Bounds on the magnetization curve of the spin-1 Heisenberg antiferromagnet on the stacked Shastry–Sutherland lattice, J = (1, 1/2, 1/4)

Spins 1 sit on the infinite stacked Shastry–Sutherland lattice (identical layers directly above each other). Its 3D cell has four sites (A1 to A4), and A3(0,−1,0) is A3 shifted by (0,−1,0) cells. Each cell's 14 bonds form three symmetry classes:
class 1, J₁ = 1: A1–A3, A1–A3(0,−1,0), A1–A4, A1–A4(1,0,0), A2–A3, A2–A3(−1,0,0), A2–A4, A2–A4(0,1,0) (in a layer, making sheets)
class 2, J₂ = 1/2: A1–A2, A3–A4(1,1,0) (in a layer, making dimers)
class 3, J₃ = 1/4: A1–A1(0,0,1), A2–A2(0,0,1), A3–A3(0,0,1), A4–A4(0,0,1) (between layers, making chains)
H = Σ J Sᵢ·Sⱼ − h Σ Sᶻᵢ counts each bond once, with ħ = 1. Bound the ground-state energy per site e at every h ≥ 0, and the field h* at which all spins become polarized.

Decimal bounds and ranges are rounded outwards (lower ends down, upper ends up). Gaps come from the rounded bounds.

Let c₁, c₂, c₃ be the mean of ⟨S·S⟩ over each class, and m that of ⟨Sᶻ⟩. Then e = 2c₁ + (1/4)c₂ + (1/4)c₃ − hm. A piece with total spin T has Tᶻ ≤ T, so any rising line under its levels, plotted against T, is an operator inequality in Tᶻ. Averaged over the piece's symmetry copies, it holds for these means in any state. S₁, S₂, … are a piece's spins as listed, and a sum of spins shares its letter with its quantum number.

The bond A1–A3 has levels −2, −1, 1 at T = 0, 1, 2, so c₁ ≥ max[−2, 2m − 2, 4m − 3].
The bond A1–A2 likewise gives c₂ ≥ max[−2, 2m − 2, 4m − 3].
The bond A1–A1(0,0,1) likewise gives c₃ ≥ max[−2, 2m − 2, 4m − 3].
(a) On the square {A1, A2, A3, A4} (opposite corners first), K = S₁+S₂, L = S₃+S₄ and T = K+L give K·L = (1/2)T(T+1) − (1/2)L(L+1) − (1/2)K(K+1). Its lowest level for each T is −6, −5, −3, 0, 4 at T = 0, 1, 2, 3, 4, and Tᶻ averages to 4m. So
  4c₁ ≥ max[−6, 4m − 6, 8m − 7, 12m − 9, 16m − 12].
(b) On the triangle {A1, A2, A4}, T = S₁+S₂+S₃ gives S₁·S₂ + S₁·S₃ + S₂·S₃ = (1/2)T(T+1) − 3. Its lowest level for each T is −3, −2, 0, 3 at T = 0, 1, 2, 3, and Tᶻ averages to 3m. So
  2c₁ + c₂ ≥ max[−3, 3m − 3, 6m − 4, 9m − 6].
(c) On the 5-site piece {A1, A3, A4, A3(0,−1,0), A4(1,0,0)}, K = S₄+S₅, L = S₂+S₃+K and T = S₁+L give 2S₁·L + S₄·S₅ = T(T+1) − L(L+1) + (1/2)K(K+1) − 4. Its lowest level for each T is −6, −8, −9, −9, −1, 9 at T = 0, 1, 2, 3, 4, 5, and Tᶻ averages to 5m. So
  8c₁ + c₂ ≥ max[−9, 40m − 33, 50m − 41].

Minimizing e under these, with c₁ ≤ 1, c₂ ≤ 1, c₃ ≤ 1 and |m| ≤ 1, gives a broken line:
h | optimal c₁, c₂, c₃ | optimal m | e ≥
0 to 1/2 | −1, −1, −2 | 0 | −11/4
1/2 to 17/4 | −23/20, 1/5, −7/5 | 3/10 | −13/5 − (3/10)h
17/4 to 5 | −13/12, 1/6, −4/3 | 1/3 | −59/24 − (1/3)h
5 to 7 | −3/4, 1/2, −1 | 1/2 | −13/8 − (1/2)h
7 to 31/4 | −1/4, 1/2, −1/3 | 2/3 | −11/24 − (2/3)h
31/4 to 37/4 | 0, 3/4, 0 | 3/4 | 3/16 − (3/4)h
above 37/4 | 1, 1, 1 | 1 | 5/2 − h
As e is concave in h, and its slope is at least −1, only the corners need proof, each by a positive combination of the inequalities. For example:
  h = 0: e = (1/4)c₃ + (1/4)(8c₁ + c₂) ≥ −1/2 − 9/4 = −11/4
  h = 5: e = (1/4)(c₃ − 2m) + (3/2)(c₁ − 2m) + (1/4)(2c₁ + c₂ − 6m) ≥ −1/2 − 21/8 − 1 = −33/8
  h = 37/4: e = (3/2)(c₁ − 4m) + (1/4)(c₃ − 4m) + (1/4)(2c₁ + c₂ − 9m) ≥ −9/2 − 3/4 − 3/2 = −27/4

Trial states give upper bounds. In the cone state the spins have azimuth 0° at A1, 0° at A2, 180° at A3, 180° at A4, advancing by 0°, 0° and 180° per cell along the axes, and one polar angle θ. So e ≤ −2 sin²θ + (5/2) cos²θ − h cos θ, which is least at cos θ = (1/9)h, up to 1.
State 1 has all spins up: c₁ = 1, c₂ = 1, c₃ = 1 and m = 1, so e ≤ 5/2 − h.

The pieces are added one at a time below. Gaps are relative to 2.000, the size of the trial energy at h = 0. The last column is what the inequalities allow once e is at most the trial energy, before that is rounded.
h | e ≥ from bonds | with (a) | with (b) | with (c) | e ≤ | gap | m over its saturated value
0 | −5.000 | −4.000 | −3.500 | −2.750 | −2.000 (cone) | 38% | ≤ 0.43
2 | −5.000 | −4.000 | −3.500 | −3.200 | −2.222 (cone) | 49% | ≤ 0.59
4 | −5.000 | −4.250 | −3.813 | −3.800 | −2.888 (cone) | 46% | 0.03 to 0.73
6 | −5.500 | −5.000 | −4.625 | −4.625 | −4.000 (cone) | 31% | 0.22 to 0.85
8 | −6.500 | −6.000 | −5.813 | −5.813 | −5.555 (cone) | 13% | 0.47 to 0.96

Above h = 37/4 the lower bound equals the polarized state's energy, so h* ≤ 37/4. The cone is lower than that state up to h = 9. So 9.000 ≤ h* ≤ 9.250.